A particle in a convex hexagon

The vertices are A(0, 0), B(3, 0), C(5, 2), D(5, 3), E(1, 5) and F(0, 3). Bound the lowest eigenvalue λ of the continuum −∇² with hard walls.

Bounds are rounded outwards (lower ones down, upper ones up), and mean energies are rounded up. Gaps and errors come from the printed bounds.

Each side has a linear function d that vanishes on it, and a point's distance from it is d/|∇d|.

side | function | length | value at (2, 2) | length/distance
AB | d₁ = y | 3 | 2 | 3/2
BC | d₂ = y + 3 − x | 2√2 | 3 | 4/3
CD | d₃ = 5 − x | 1 | 3 | 1/3
DE | d₄ = 11 − x − 2y | 2√5 | 5 | 2
EF | d₅ = 2x + 3 − y | √5 | 5 | 1
FA | d₆ = x | 3 | 2 | 3/2

The area is S = 18, the perimeter P = 16.537, and the last column adds up to Q = 7.6667. As 2d₁ + d₄ + d₆ = 11, the inradius is R ≤ 11/(2 + √5 + 1) ≤ 2.101. With j = 2.4048255… the first zero of J₀, the classical inequalities for convex regions give:

name | inequality | bound
Hersch | λ ≥ (π/2R)² | 0.5589
Makai | λ ≥ (πP/4S)² | 0.5206
Faber–Krahn | λ ≥ πj²/S | 1.009
Pólya–Szegő | λ ≤ j²Q/2S | 1.232
Pólya | λ ≤ (πP/2S)² | 2.083

Next, |∇ψ|² = (1/5)(∂xψ + 2∂yψ)² + (1/5)(2∂xψ − ∂yψ)². The longest chords in these directions are (11/5)×(1, 2) (between A and (11/5, 22/5)) and (11/5)×(2, −1) (between C and (3/5, 21/5)). On a chord t×v, the squared derivative along v costs at least π²/t², so λ ≥ π²(5/121 + 5/121) ≥ 0.8156.

Barta's bound is the infimum of −∇²φ/φ for a positive φ. With φ = d₁^0.6 d₂^0.5 d₃^0.3 d₄^0.9 d₅^0.3 d₆^0.7 that ratio is

0.24/d₁² + 0.5/d₂² + 0.21/d₃² + 0.45/d₄² + 1.05/d₅² + 0.21/d₆² − 0.6/(d₁d₂) + 2.16/(d₁d₄) + 0.36/(d₁d₅) − 0.3/(d₂d₃) + 0.9/(d₂d₄) + 0.9/(d₂d₅) + 0.7/(d₂d₆) − 0.54/(d₃d₄) + 0.36/(d₃d₅) + 0.42/(d₃d₆) + 1.26/(d₄d₆) − 0.84/(d₅d₆).

Exact Bernstein coefficients on 10 triangles show it to be at least 0.7. At (2.2, 2.1), where d = (2.1, 2.9, 2.8, 4.6, 5.3, 2.2), it is 0.7019. This bound is below Faber–Krahn's.

Crouzeix–Raviart elements prove λ₂ ≥ 2.58, so Temple's bound is mean − variance/(2.58 − mean). The trial states are d₁d₂d₃d₄d₅d₆ times a polynomial. The mean energy and variance below belong to the polynomial that is best for Temple, and Rayleigh's upper bound has its own.

degree | terms | mean | variance | Temple | Rayleigh | gap/Rayleigh | time
0 | 1 | 1.165 | 0.545 | 0.779 | 1.165 | 33% | 8 ms
1 | 3 | 1.144 | 0.439 | 0.838 | 1.136 | 26% | 10 ms
2 | 6 | 1.152 | 0.403 | 0.869 | 1.109 | 22% | 10 ms
4 | 15 | 1.166 | 0.321 | 0.938 | 1.099 | 15% | 20 ms
6 | 28 | 1.1686 | 0.2764 | 0.972 | 1.096 | 11% | 30 ms
8 | 45 | 1.172 | 0.245 | 0.997 | 1.09487 | 8.9% | 60 ms

Lehmann–Goerisch with 626 quintic finite-element functions gives 1.094013 ≤ λ ≤ 1.094016. Measured from the latter, Temple's error at degree 8 is about 110 times Rayleigh's. At F, with 153.4°, ψ grows as r^1.17, but these polynomials as r².